A donor with three different masses

The masses along x, y and z are 1, 2.5 and 10. In effective atomic units H = ½p_x² + 0.2p_y² + 0.05p_z² − 1/r. Enclose E, the lowest level with even parity under x → −x, odd parity under y → −y and odd parity under z → −z, in the 3D continuum.

Bounds are rounded outwards (lower ones down, upper ones up). Gaps and percentages come from the printed numbers.

Lowering every inverse mass to 0.1 leaves a Coulomb level with n = 3, so E ≥ −1/(2·0.1·3²) ≥ −0.5556. The kinetic energy contains 0.05(p_x² + p_y² + p_z²) and 0.15(p_x² + p_y²). Each can take part of the charge, as a Coulomb problem in 3 and 2 dimensions with n ≥ 3 and 3/2. Shares in the ratio 0.9 : 0.675 give E ≥ −1/3.15 ≥ −0.3175. From above, the trial function r² e^(−λr) with nℓ, abs(m) = 3d, 1 has ⟨H⟩ = (5/28)λ² − (1/3)λ, and λ = 0.93 gives E ≤ −0.1555.

To prove E ≥ ε, show that H − ε has no negative eigenvalue. For a share t of the kinetic energy, write H − ε = [t(p² + λ²)/2 − 1/r] + W. The bracket is diagonal in the Sturmians, which are Coulomb functions with the common exponent λ and ⟨1/r⟩ = 1. Its entries are tλn − 1, with n = radial nodes + ℓ + 1, so only the first few are negative. W is a sum of squares ‖Xψ‖². Projecting each Xψ on a few Sturmians can only lower it, and leaves a finite matrix (Bazley–Fox).

Take t = 0.1, λ = 2.2 and ε = −0.2421, so that W = 0.45p_x² + 0.15p_y² + 0.0001. Drop the last term, which is positive. Let c₁ to c₈ be ψ's coefficients on (nℓ, abs(m)) = (3d, 1), (4d, 1), (5d, 1), (5g, 3), (5g, 1), (6d, 1), (6g, 3), (6g, 1). The bracket is nonnegative on all others, and on these it gives
  −0.34c₁² − 0.12c₂² + 0.1c₃² + 0.1c₄² + 0.1c₅² + 0.32c₆² + 0.32c₇² + 0.32c₈².
Projected on n ≤ 5, the term in p_x² adds
  0.4125(c₁ + (2√6/15)c₂ − (√21/21)c₃ − √2 c₄ + (√14/7)c₅ − (√14/35)c₆ − (√5/5)c₇ + (√35/35)c₈)²
  + 0.3960(c₂ − (√21/14)c₆ − (√30/4)c₇ + (√210/28)c₈)².
The term in p_y² adds
  0.4180(c₁ + (17√6/114)c₂ − 0.1149c₃ + (25√2/76)c₄ + 0.5275c₅ − (2√14/133)c₆ + (5√5/76)c₇ + 0.1668c₈)²
  + 0.4429(c₂ + (9√14/119)c₃ − (√3/102)c₄ − (√21/238)c₅ − (4√21/119)c₆ + (5√30/68)c₇ + 0.4567c₈)²
  + 0.2995(c₃ − (√42/108)c₄ − (√6/36)c₅ + (√6/4)c₆ − (√105/54)c₇ − (√15/18)c₈)²
  + 0.1833(c₄ + (√10/10)c₇)²
  + 0.1833(c₅ + (√10/10)c₈)²
  + 0.1650(c₆)²
  + 0.1650(c₇)²
  + 0.1650(c₈)².
The sum has the diagonal 0.491, 0.819, 0.460, 1.20, 0.519, 0.656, 1.42, 0.739. Eliminating c₈ down to c₁ gives the pivots 0.739, 1.36, 0.620, 0.494, 1.04, 0.396, 0.408, 0.015. With no negative pivots, E ≥ −0.2421.

Now every square is projected on n ≤ N + 1 and ℓ ≤ max ℓ + 1. The upper bound is Rayleigh–Ritz's on n ≤ N, with its own λ, and both are checked in interval arithmetic.
N | max ℓ | functions | λ | t | lower | upper | gap/binding | seconds, given λ
3 | 2 | 1 | 2.2 | 0.099 | −0.253 | −0.155 | 0.51 | 0.05
4 | 3 | 2 | 1.9 | 0.099 | −0.237 | −0.155 | 0.43 | 0.04
5 | 4 | 5 | 2 | 0.099 | −0.204 | −0.1826 | 0.11 | 0.05
7 | 6 | 14 | 2 | 0.096 | −0.1933 | −0.1893 | 0.021 | 0.06
9 | 8 | 30 | 2 | 0.095 | −0.19166 | −0.19082 | 0.0044 | 0.05
12 | 11 | 70 | 2 | 0.095 | −0.191389 | −0.191237 | 7.9e-4 | 0.07
16 | 12 | 154 | 2 | 0.095 | −0.1913383 | −0.191317 | 1.1e-4 | 0.1
22 | 14 | 336 | 2 | 0.095 | −0.1913315 | −0.1913278 | 1.9e-5 | 0.4
30 | 17 | 672 | 2 | 0.095 | −0.19133036 | −0.19132968 | 3.6e-6 | 1
The binding energy obeys 0.19132968 ≤ −E ≤ 0.19133036, and relative gaps use its lower end. The earlier lower bounds fall short of the best upper one by 190% (heaviest mass), 66% (split charge) and 27% (the worked projection).

At N = 16 and ε = −0.1913383, W = 0.4525p_x² + 0.1525p_y² + 0.0025p_z² + 0.0013383. Without the term in p_x², the bound is −0.281; without p_y², the bound is −0.36; without p_z², the bound is −0.1942.

Keeping only the lowest angular momenta, at N = 16 and the same λ, with t searched afresh:
max ℓ | its weight in ψ at N = 30 (uncertified) | lower | upper
2 | 0.8048 | −0.273 | −0.155
4 | 0.1651 | −0.1990 | −0.1830
6 | 0.0256 | −0.1926 | −0.1896
8 | 0.0038 | −0.19154 | −0.19099
10 | 5.8e-4 | −0.191368 | −0.191266

The best Ritz function's moments (uncertified), with the first trial's in brackets, are ⟨1/r⟩ ≈ 0.383 (0.310), ⟨x²⟩ ≈ 3.39 (2.31), ⟨y²⟩ ≈ 5.54 (6.94), ⟨z²⟩ ≈ 2.30 (6.94), ⟨p_x²⟩ ≈ 0.0875 (0.124), ⟨p_y²⟩ ≈ 0.469 (0.371) and ⟨p_z²⟩ ≈ 1.08 (0.371).

Other levels, bounded the same way:
sector | level | lower | upper | level − E ≥ | ≤
even in x, even in y, even in z | 1 | −1.29417 | −1.29391 | −1.10285 | −1.10257
even in x, even in y, odd in z | 1 | −0.50595 | −0.50591 | −0.31463 | −0.31457
even in x, odd in y, even in z | 1 | −0.31296 | −0.31293 | −0.12164 | −0.12159

The sector's lowest level of H + gp_z² is concave in g, and its slope is the mean ⟨p_z²⟩. So the chords between lower bounds at ±g and E ≤ −0.19132968 enclose that mean.
g | lower at g | lower at −g | mean ≥ | ≤
0.01 | −0.18151302 | −0.20333317 | 0.98 | 1.21
0.002 | −0.18921777 | −0.19352886 | 1.055 | 1.100
0.0002 | −0.19111534 | −0.19154623 | 1.071 | 1.083